Choosing N-representability conditions beyond P, Q and G: 9 electrons in 6 orbitals of CoCN⁻

CoCN⁻. It lies along z. We keep 9 electrons in 6 localized ROHF/def2-SVP orbitals of the doublet, and freeze the other 32. Filled in the mean field: 1 = dyz(Co), 2 = dxz(Co), 3 = dxy(Co), 4 = s(Co). Half filled: 5 = dx²−y²(Co). Empty: 6 = dz²(Co).

H = Σ h_pq E_pq + ½ Σ (pq|rs)(E_pq E_rs − δ_qr E_ps), where E_pq = a_p†a_q + b_p†b_q, and a and b annihilate up and down electrons. Our bounds are for this finite model, defined by these rounded integrals, with h_pq = h_qp, (pq|rs) = (qp|rs) = (rs|pq) and all others zero. All energies are in millihartree.
h11 = −6360, h22 = −6360, h33 = −6383, h44 = −2708, h55 = −6418, h66 = −5963, h46 = 676
(11|11) = 952, (11|22) = 879, (11|33) = 881, (11|44) = 342, (11|55) = 887, (11|66) = 850, (22|22) = 952, (22|33) = 881, (22|44) = 342, (22|55) = 887, (22|66) = 850, (33|33) = 957, (33|44) = 343, (33|55) = 923, (33|66) = 821, (44|44) = 260, (44|55) = 343, (44|66) = 335, (55|55) = 971, (55|66) = 827, (66|66) = 850
(12|12) = 37, (13|13) = 37, (14|14) = 5, (15|15) = 37, (16|16) = 24, (23|23) = 37, (24|24) = 5, (25|25) = 37, (26|26) = 24, (34|34) = 7, (35|35) = 20, (36|36) = 39, (45|45) = 6, (46|46) = 24, (56|56) = 39
(11|45) = −4, (11|46) = −99, (11|56) = 18, (22|45) = 4, (22|46) = −99, (22|56) = −18, (33|46) = −94, (44|46) = −13, (55|46) = −95, (66|46) = −97
(12|34) = 4, (12|36) = −18, (13|24) = −1, (13|25) = 17, (13|26) = 9, (14|15) = 1, (14|16) = −3, (14|23) = −1, (15|16) = −9, (15|23) = −17, (16|23) = 9, (24|25) = −1, (24|26) = −3, (25|26) = 9, (34|36) = −7, (45|56) = −7

How cheaply can we bound the energy E of the lowest doublet to within 1.5? The variational 2-RDM (two-electron reduced density matrix) lower bound, or bootstrap, is a semidefinite program. Its unknowns are the one- and two-body moments (expectation values), and it minimizes ⟨H⟩ under conditions that the true state meets. The moments that it finds, the minimizer, need not be those of any state. They can be taken real, and averaged over spin rotations and the changes of orbitals' signs that leave H unchanged. For an open shell, averaging over rotations makes the program smaller but the bound weaker. We start with the sum rules ⟨N⟩ = 9, ⟨E_pq N⟩ = 9⟨E_pq⟩ and ⟨S²⟩ = ¾, and with ⟨O†O⟩ ≥ 0 for every O that removes two electrons (the P condition), adds two (Q) or moves one (G). At each step we try further conditions, going on to larger ones, up to a limit, if none gains much. We shortlist them by their results, and from that list keep the cheapest that meets the target, or else the cheapest that gains at least nine tenths as much as the best.

For orbital 1, say, α1 = a1†a1, β1 = b1†b1, α1′ = 1 − α1, n1 = E11, m1 = 2 − n1, q1 = n1 − 1, S1 is its spin, and z1 and s1 project on zero and single occupation. A configuration lists the number of electrons in each orbital. The upper bound comes from a truncated configuration-interaction (CI) trial state, here CI with at most one singly occupied orbital, at −26533.00. Its main configurations, with their weights rounded down, are 222210 96.8%, 220212 1.4%, 202212 0.62%, 022212 0.62%, 202221 0.17%, 022221 0.17%. We build several such states with the help of full CI, which is affordable here, and pick one with a small error. Full CI also guides the search, by showing how much is left to gain. Numbers are computed in floating point unless they are called proved. Proved bounds are rounded outwards. Unproved energies and gains can be off by 1 in their last digit, as we round them so that they add up. Working uses the printed numbers, an expectation value given without working uses the unrounded moments, and a 0 may be a small number rounded.

Step 1. P, Q and G give −26541.80, which leaves a gap of 8.80. We show a few of the moments, rounded, in units of 10⁻⁴. We mostly pick ones that differ a lot from the trial state's, or that a test below depends on.
moment | meaning | trial state | minimizer
q5 | excess electrons in dx²−y²(Co) | 35 | 2080
s5 | dx²−y²(Co) singly occupied | 9965 | 7728
m1n6 | holes in dyz(Co) times electrons in dz²(Co) | 287 | 1482
m3q5 | holes in dxy(Co) times excess electrons in dx²−y²(Co) | 0 | 2232
S1·S3 | spin correlation of dyz(Co) and dxy(Co) | 0 | 90
S2·S3 | spin correlation of dxz(Co) and dxy(Co) | 0 | 90
E65² | a pair from dx²−y²(Co) to dz²(Co) | 0 | −1870
Against the trial state, the minimizer changes the terms of H that move no electrons by +10.8. Among the others, it saves most on moving a pair from dx²−y²(Co) to dz²(Co) (−7.3), then a pair from dxy(Co) to dz²(Co) (−4.4).

Erdahl's T1 condition is ⟨O†O + OO†⟩ ≥ 0 for any sum O of products of three annihilators. The three-body terms cancel. T2 is like T1, but for products of a creator followed by two annihilators. The negative eigenvalues of the whole T1 matrix, over spin orbitals, add up to −1236 in those units, with most weight on products of the orbitals 166 (40%), 266 (40%), 155 (6%) and 255 (6%). Those of T2 add up to −11818, led by 3†16 (8%), 3†26 (8%), 6†16 (7%) and 6†26 (7%).

To find the numbered tests, we scan thousands of simple inequalities at the minimizer, and pick a few that it breaks, favouring short ones with a large estimated gain.

(1) While dxy(Co) holds one electron, the other orbitals have spin 0 or 1, to make ½ in all. Then S3·S = ½(S² + S3² − (S − S3)²) is ¾ or −¼. So S3·S ≤ ¾ s3.
⟨S3·S⟩ = ⟨¾ s3 + S1·S3 + S2·S3 + S3·S4 + S3·S5 + S3·S6⟩ = ¾(1594) + 90 + 90 + (−8) + 8 + (−16) = 1359.5
⟨¾ s3 − S3·S⟩ = ¾(1594) − 1359.5 = −164, which is impossible. The trial state gives 0.

(2) X = β5 + β6 − α1′ − α2′ − β3′ takes integer values, so X(X − 1) ≥ 0.
⟨½X(X − 1)⟩ = ⟨α1′ + α2′ + β3′ + α1′α2′ + α1′β3′ − α1′β5 − α1′β6 + α2′β3′ − α2′β5 − α2′β6 − β3′β5 − β3′β6 + β5β6⟩ = 383 + 383 + 1131 + 27 + 67 − 341 − 370 + 67 − 341 − 370 − 1121 − 377 + 686 = −176, which is impossible. The trial state gives 3.3.

T2′ extends T2 by letting each of its two squares add its own single annihilators, on any of the same orbitals, to O. Three sets in braces give the orbitals for each of O's three factors. Doublet or quartet limits O to that spin. We can ask that a few orbitals have a positive reduced density matrix, with only the electron numbers and spins that the other orbitals can complete. Its higher moments are new unknowns, shared with any other condition on those orbitals.
A condition's cost is its number of Lagrange multipliers: one for an equation or inequality, and r(r + 1)/2 for each spin block with r rows, which makes 2034 for P, Q and G. Its least eigenvalue is that of its matrix at the current minimizer, in the moments' units, with a row for each distinct product of operators. Its gain is the rise in the bound when we add it and solve again. A density matrix has a row for each allowed state. Higher moments are chosen to make the least eigenvalue as large as possible, even where kept conditions share them.
To search for good orbitals for a type of condition, we estimate the gains of many choices, solve with up to three of the most promising, and list the best. Other candidates may just take the orbitals of a numbered test. In all we solve with 14 conditions, and list 8.
condition | cost | least eigenvalue | gain
(2) alone | 1 | – | 0.55
(1) alone | 1 | – | 0.34
(1) for every choice of orbitals | 6 | – | 0.51
quartet T1 | 210 | 154 | 0.00
density matrix of {1,3,5,6} | 297 | −58 | 5.41
T2′ on {3,6}†{1,2}{3,6} | 336 | −165 | 0.80
T2 on {3,5,6}†{1,2}{3,6} | 378 | −220 | 0.86
T1 on {3,5,6}{3,5,6}{1,2,5,6} | 379 | −240 | 1.31
We keep the density matrix of {1,3,5,6}, and the gap falls to 3.39.

Step 2.
moment | meaning | trial state | minimizer
q5 | excess electrons in dx²−y²(Co) | 35 | 807
s5 | dx²−y²(Co) singly occupied | 9965 | 9163
z2 | dxz(Co) empty | 81 | 267
S4·S5 | spin correlation of s(Co) and dx²−y²(Co) | 0 | −33
E62² | a pair from dxz(Co) to dz²(Co) | −1561 | −2505

The negative eigenvalues of T1 add up to −73, led by 166 (70%), 156 (14%), 236 (11%) and 122 (2%). Those of T2 add up to −3574, led by 2†16 (12%), 6†26 (8%), 2†12 (6%) and 2†26 (5%).

(3) The spin of s(Co) can't pair fully with dxz(Co) and dx²−y²(Co) at once. They have spin j ≤ 1, and its product with a spin ½ is at least −(j + 1)/2. So S4·(S2 + S5) ≥ −s4.
⟨s4 + S2·S4 + S4·S5⟩ = 32 + (−10) + (−33) = −11, which is impossible. The trial state gives 0.2.

(4) The spin of dxy(Co) can couple to dxz(Co) only while that holds one electron, and S2·S3 is −¾ in a singlet and ¼ in a triplet. So S2·S3 ≤ ¼ s2.
⟨¼ s2 − S2·S3⟩ = ¼(22) − 27 = −21.5, which is impossible. The trial state gives 0.

We solve with 13 conditions, and list 9.
condition | cost | least eigenvalue | gain
(3) alone | 1 | – | 0.02
(4) alone | 1 | – | 0.06
(4) for every choice of orbitals | 30 | – | 0.11
T2′ on {2}†{2}{1,3} | 58 | −38 | 0.09
density matrix of {2,4,5} | 70 | −1.8 | 0.08
density matrix of {2,5,6} | 70 | −25 | 1.51
quartet T1 | 210 | 99 | 0.00
T2 on {2,5,6}†{1,3}{2,6} | 378 | −85 | 0.50
T1 on {3,5,6}{3,5,6}{1,2,5,6} | 379 | 66 | 0.00
The last addition has cut the gain of T1 on {3,5,6}{3,5,6}{1,2,5,6} from 1.31 to 0.00. We keep the density matrix of {2,5,6}, and the gap falls to 1.88.

Step 3.
moment | meaning | trial state | minimizer
q5 | excess electrons in dx²−y²(Co) | 35 | 1597
s5 | dx²−y²(Co) singly occupied | 9965 | 8359
z4 | s(Co) empty | 7 | 10
S4·S5 | spin correlation of s(Co) and dx²−y²(Co) | 0 | −34
E64 | an electron from s(Co) to dz²(Co) | −3 | −210

The whole T1 matrix has hardly any negative part. The negative eigenvalues of T2 add up to −1223, led by 6†26 (8%), 6†16 (7%), 2†16 (6%) and 1†26 (5%).

(5) The spin of dx²−y²(Co) can couple to s(Co) only while that holds one electron. So S4·S5 ≥ −¾ s4.
⟨¾ s4 + S4·S5⟩ = ¾(34) + (−34) = −8.5, which is impossible. The trial state gives 0.2.

(6) W = 2 S4·S5 + S2·S4 vanishes unless s(Co) has an unpaired electron. If only orbital 5 has one too, W ≥ −3/2, and if only 2 has, W ≥ −¾. If both have, W is ¾ in the quartet and −¾ ± ½√3 in the doublets. So, rounding down, W ≥ −(13/8) s4.
⟨(13/8) s4 + 2 S4·S5 + S2·S4⟩ = (13/8)(34) + 2(−34) + (−17) = −29.75, which is impossible. The trial state gives 0.3.

Braces limit O to some orbitals.
We solve with 13 conditions, and list 7.
condition | cost | least eigenvalue | gain
(6) alone | 1 | – | 0.04
(5) for every choice of orbitals | 30 | – | 0.02
quartet T1 on {1,2,3,4,5} | 55 | 4841 | 0.00
density matrix of {2,4,5} | 70 | −1.8 | 0.06
T2′ on {2,4}†{5}{2,4,6} | 231 | −8.7 | 0.05
density matrix of {1,2,3,6} | 297 | −6.1 | 0.49
T2 on {2,4}†{5,6}{2,4,5} | 308 | −8.7 | 0.05
We keep the density matrix of {1,2,3,6}, and the gap falls to 1.39.

These three additions cost 664, and meet the target. Leaving out each addition in turn would lose 2.03, 0.82 and 0.49. For comparison, P, Q and G would leave 5.82 with all of T1 at a cost of 2695, or 1.42 with all of T2′ at a cost of 30201.

For the member of the multiplet with Sz = S, which S₊ annihilates, instead of the average over rotations, P, Q and G alone would cost 5772 and leave an energy gap of 4.25.

For the conditions that we kept, the Lagrange multipliers write H as a constant plus terms with nonnegative expectation values (a sum-of-squares certificate, too long to print). Rounding them and the trial state, checking in exact arithmetic and rounding the result outwards proves −26534.39 ≤ E ≤ −26533.00.
Evaluating the certificate in the trial state shows where the remaining gap is, rounded so as to add up: 0.76 in Q, 0.57 in G, 0.02 in the density matrix of {1,3,5,6}, 0.01 in the density matrix of {2,5,6} and 0.03 in the density matrix of {1,2,3,6}. The other condition has under 0.01. Full CI gives −26533.94, so 0.94 of the gap is the trial state's own error.